Kerr modes with pair creation on an infinite decorated chain of three sites per cell

The a are boson annihilation operators, with no limit on the numbers n = a†a. H is the sum of h over all shifts of the site numbers by multiples of 3. Enclose the ground-state energy per cell, e₀, for
  (a) h = 2a₁†a₁ + 2a₂†a₂ + 4a₃†a₃ + 3a₁†²a₁² + 2a₂†²a₂² + a₃†²a₃² − (3a₁a₂ + 3a₁a₅ + 4a₁² + 2a₂a₃ + 3a₂a₄ + 8a₂² + 3a₃a₅ + 2a₃² + h.c.)
  (b) h = −2a₁†a₁ − 8a₂†a₂ + 2a₃†a₃ + 3a₁†²a₁² + a₂†²a₂² + 2a₃†²a₃² − (4a₁a₂ + a₁a₅ + 3a₁² + a₂a₃ + 6a₂a₄ + 2a₂² + 6a₃a₅ + h.c.)
  (c) h = −8a₁†a₁ − 8a₂†a₂ + a₁†²a₁² + 2a₂†²a₂² + 2a₃†²a₃² − (3a₁a₂ + a₁a₅ + 6a₁² + 4a₂a₃ + a₂a₄ + 6a₂² + 3a₃a₅ + 8a₃² + h.c.)
  (d) h = a₁†²a₁² + a₂†²a₂² + a₃†²a₃² − (6a₁a₂ + 2a₁a₅ + 2a₁² + 6a₂a₃ + 2a₂a₄ + 4a₂² + 6a₃a₅ + h.c.)

Bounds are rounded outwards (lower ones down, upper ones up). Percentages come from the rounded numbers as printed.

(a) With |A|² = A†A, put each term that changes the n's into a square:
  (1/2)|3a₁ − 2a₂†|² = 2 + (9/2)a₁†a₁ + 2a₂†a₂ − (3a₁a₂ + h.c.)
  (1/2)|3a₁ − 2a₅†|² = 2 + (9/2)a₁†a₁ + 2a₅†a₅ − (3a₁a₅ + h.c.)
  2|a₂ − a₃†|² = 2 + 2a₂†a₂ + 2a₃†a₃ − (2a₂a₃ + h.c.)
  (3/20)|4a₂ − 5a₄†|² = 15/4 + (12/5)a₂†a₂ + (15/4)a₄†a₄ − (3a₂a₄ + h.c.)
  (1/2)|3a₃ − 2a₅†|² = 2 + (9/2)a₃†a₃ + 2a₅†a₅ − (3a₃a₅ + h.c.)
  (4/3)|−3 + a₁²|² = 12 + (4/3)a₁†²a₁² − (4a₁² + h.c.)
  (4/3)|−6 + a₂²|² = 48 + (4/3)a₂†²a₂² − (8a₂² + h.c.)
  (2/3)|−3 + a₃²|² = 6 + (2/3)a₃†²a₃² − (2a₃² + h.c.)
Since a†²a² = n(n − 1), what is left, up to shifts, is −311/4 and a function of each whole number n:
  (5/3)n₁(n₁ − 1) − (43/4)n₁ ≥ −23, at n₁ = 4
  (2/3)n₂(n₂ − 1) − (42/5)n₂ ≥ −154/5, at n₂ = 7
  (1/3)n₃(n₃ − 1) − (5/2)n₃ ≥ −6, at n₃ = 4
The squares are nonnegative, so adding all this gives e₀ ≥ −137.55.

For an upper bound, take coherent states with α = (1.8, 2.4, 1.8) in every cell, which replace each a and a† by its α. Then ⟨h⟩ = 2·3.24 + 2·5.76 + 4·3.24 + 3·10.4976 + 2·33.1776 + 10.4976 − 6·4.32 − 6·4.32 − 8·3.24 − 4·4.32 − 6·4.32 − 16·5.76 − 6·4.32 − 4·3.24 = −112.6944.

Hence −137.55 ≤ e₀ ≤ −112.6944, a gap of 22% of the trial energy's depth below the vacuum (at 0).

(b) Take
  (2/3)|3a₁ − 2a₂†|² = 8/3 + 6a₁†a₁ + (8/3)a₂†a₂ − (4a₁a₂ + h.c.)
  (1/6)|3a₁ − 2a₅†|² = 2/3 + (3/2)a₁†a₁ + (2/3)a₅†a₅ − (a₁a₅ + h.c.)
  (1/2)|a₂ − 2a₃†|² = 2 + (1/2)a₂†a₂ + 2a₃†a₃ − (a₂a₃ + h.c.)
  |2a₂ − 3a₄†|² = 9 + 4a₂†a₂ + 9a₄†a₄ − (6a₂a₄ + h.c.)
  3|2a₃ − a₅†|² = 3 + 12a₃†a₃ + 3a₅†a₅ − (6a₃a₅ + h.c.)
  (3/4)|−4 + a₁²|² = 12 + (3/4)a₁†²a₁² − (3a₁² + h.c.)
  (2/11)|−11 + a₂²|² = 22 + (2/11)a₂†²a₂² − (2a₂² + h.c.)
What is left, up to shifts, is −154/3 and
  (9/4)n₁(n₁ − 1) − (37/2)n₁ ≥ −95/2, at n₁ = 5
  (9/11)n₂(n₂ − 1) − (113/6)n₂ ≥ −118, at n₂ = 12
  2n₃(n₃ − 1) − 12n₃ ≥ −24, at n₃ = 3
So e₀ ≥ −1445/6 ≥ −240.8334.

For an upper bound, take coherent states with α = (2, 3.4, 1.8) in every cell. Then ⟨h⟩ = −2·4 − 8·11.56 + 2·3.24 + 3·16 + 133.6336 + 2·10.4976 − 8·6.8 − 2·6.8 − 6·4 − 2·6.12 − 12·6.8 − 4·11.56 − 12·6.12 = −196.8912.

Hence −240.8334 ≤ e₀ ≤ −196.8912, a gap of 22% of the trial energy's depth below the vacuum (at 0).

(c) Take
  3|a₁ − a₂†|² = 3 + 3a₁†a₁ + 3a₂†a₂ − (3a₁a₂ + h.c.)
  |a₁ − a₅†|² = 1 + a₁†a₁ + a₅†a₅ − (a₁a₅ + h.c.)
  4|a₂ − a₃†|² = 4 + 4a₂†a₂ + 4a₃†a₃ − (4a₂a₃ + h.c.)
  (1/6)|3a₂ − 2a₄†|² = 2/3 + (3/2)a₂†a₂ + (2/3)a₄†a₄ − (a₂a₄ + h.c.)
  (1/4)|4a₃ − 3a₅†|² = 9/4 + 4a₃†a₃ + (9/4)a₅†a₅ − (3a₃a₅ + h.c.)
  (1/2)|−12 + a₁²|² = 72 + (1/2)a₁†²a₁² − (6a₁² + h.c.)
  (3/4)|−8 + a₂²|² = 48 + (3/4)a₂†²a₂² − (6a₂² + h.c.)
  (4/3)|−6 + a₃²|² = 48 + (4/3)a₃†²a₃² − (8a₃² + h.c.)
What is left, up to shifts, is −2147/12 and
  (1/2)n₁(n₁ − 1) − (38/3)n₁ ≥ −260/3, at n₁ = 13
  (5/4)n₂(n₂ − 1) − (79/4)n₂ ≥ −88, at n₂ = 8
  (2/3)n₃(n₃ − 1) − 8n₃ ≥ −28, at n₃ = 6
So e₀ ≥ −4579/12 ≥ −381.5834.

For an upper bound, take coherent states with α = (3.5, 3, 2.5) in every cell. Then ⟨h⟩ = −8·12.25 − 8·9 + 150.0625 + 2·81 + 2·39.0625 − 6·10.5 − 2·10.5 − 12·12.25 − 8·7.5 − 2·10.5 − 12·9 − 6·7.5 − 16·6.25 = −344.8125.

Hence −381.5834 ≤ e₀ ≤ −344.8125, a gap of 11% of the trial energy's depth below the vacuum (at 0).

(d) Take
  (1/2)|4a₁ − 3a₂†|² = 9/2 + 8a₁†a₁ + (9/2)a₂†a₂ − (6a₁a₂ + h.c.)
  (1/6)|4a₁ − 3a₅†|² = 3/2 + (8/3)a₁†a₁ + (3/2)a₅†a₅ − (2a₁a₅ + h.c.)
  (3/10)|4a₂ − 5a₃†|² = 15/2 + (24/5)a₂†a₂ + (15/2)a₃†a₃ − (6a₂a₃ + h.c.)
  2|a₂ − a₄†|² = 2 + 2a₂†a₂ + 2a₄†a₄ − (2a₂a₄ + h.c.)
  (1/2)|4a₃ − 3a₅†|² = 9/2 + 8a₃†a₃ + (9/2)a₅†a₅ − (6a₃a₅ + h.c.)
  (1/4)|−8 + a₁²|² = 16 + (1/4)a₁†²a₁² − (2a₁² + h.c.)
  (1/3)|−12 + a₂²|² = 48 + (1/3)a₂†²a₂² − (4a₂² + h.c.)
What is left, up to shifts, is −84 and
  (3/4)n₁(n₁ − 1) − (38/3)n₁ ≥ −60, at n₁ = 9
  (2/3)n₂(n₂ − 1) − (173/10)n₂ ≥ −1209/10, at n₂ = 13
  n₃(n₃ − 1) − (31/2)n₃ ≥ −68, at n₃ = 8
So e₀ ≥ −3329/10 = −332.9.

For an upper bound, take coherent states with α = (3, 3.5, 3) in every cell. Then ⟨h⟩ = 81 + 150.0625 + 81 − 12·10.5 − 4·10.5 − 4·9 − 12·10.5 − 4·10.5 − 8·12.25 − 12·10.5 = −283.9375.

Hence −332.9 ≤ e₀ ≤ −283.9375, a gap of 17% of the trial energy's depth below the vacuum (at 0).